An electron in an island with two mirror planes and 7 facets

In nm, the crystal is cut out by z ≥ 0, x + y ≤ 3 and y + z ≤ 5, with their images under sign changes of x and y. Bound the lowest eigenvalue λ of the continuum −∇² with hard walls, and the confinement energy 38.1λ/m meV for an effective mass of m = 0.2 electron masses.

Bounds are rounded outwards (lower ones down, upper ones up). Gaps, percentages and energies in meV come from the printed bounds.

facet | copies | corners | area | distance from (0, 0, 2) | copies×area/distance
z = 0 | 1 | (0, −3, 0), (3, 0, 0), (0, 3, 0), (−3, 0, 0) | 18 | 2 | 9
x + y = 3 | 4 | (3, 0, 0), (0, 3, 0), (0, 3, 2), (3, 0, 5) | 21√2/2 | 3√2/2 | 28
y + z = 5 | 2 | (−3, 0, 5), (3, 0, 5), (0, 3, 2) | 9√2 | 3√2/2 | 12

The volume is 12 + 42 + 18 = 72, and a ball of that volume has a lower level (Faber–Krahn), so λ ≥ 1.481. A trial state that is constant on scaled copies of the surface gives λ ≤ π²Σ(area/distance)/(3×volume) ≈ π²×49.000/(3×72.000), at most 2.239.

The section at height z has the area S = 18 for 0 ≤ z ≤ 2 and 10 + 8z − 2z² for 2 ≤ z ≤ 5. By Faber–Krahn in the plane it costs at least V = (2.4048255…)²π/S, so the lowest level of −f″ + Vf is a lower bound. With each slab's least V, integrate −f″ + Vf = 1.49f downwards from f(5) = 0:

down to z | largest S | V ≥ | −f′/f
4.75 | 2.875 | 6.31 | 4.39
4.5 | 5.500 | 3.30 | 2.35
4.25 | 7.875 | 2.30 | 1.61
4 | 10.00 | 1.81 | 1.21
3.75 | 11.88 | 1.52 | 0.934
3.5 | 13.50 | 1.34 | 0.726
3.25 | 14.88 | 1.22 | 0.557
3 | 16.00 | 1.13 | 0.409
2.75 | 16.88 | 1.07 | 0.275
2.5 | 17.50 | 1.03 | 0.148
2.25 | 17.88 | 1.01 | 0.026
2 | 18.00 | 1.00 | −0.097
1.75 | 18.00 | 1.00 | −0.226
1.5 | 18.00 | 1.00 | −0.371
1.25 | 18.00 | 1.00 | −0.546
1 | 18.00 | 1.00 | −0.778
0.75 | 18.00 | 1.00 | −1.12
0.5 | 18.00 | 1.00 | −1.74
0.25 | 18.00 | 1.00 | −3.32
0 | 18.00 | 1.00 | −21

With no node, λ ≥ 1.49. Among states even under x → −x and y → −y, Liu's Crouzeix–Raviart bound (7208 faces) puts the first two levels above 1.57 and 2.87. Given the second, Lehmann–Goerisch turns each Ritz upper bound into a lower one, here with polynomials on 37 tetrahedra:

degree | functions | lower | upper | gap/upper | time
2 | 56 | 1.661 | 1.747 | 4.9% | 20 ms
3 | 181 | 1.7089 | 1.7116 | 0.16% | 30 ms
4 | 420 | 1.71038 | 1.71058 | 0.012% | 60 ms
6 | 1388 | 1.710497 | 1.710516 | 0.0011% | 0.3 s

With 1.710497 ≤ λ ≤ 1.710516, the energy is 325.849 to 325.854 meV, of which Faber–Krahn proves 87% and the slices 87%. The lowest level that is odd under x → −x lies in [3.2933, 3.2956], by the same method, so it is 301.52 to 301.97 meV higher. The lowest level that is odd under y → −y lies in [3.5428, 3.5463], by the same method, so it is 349.05 to 349.73 meV higher.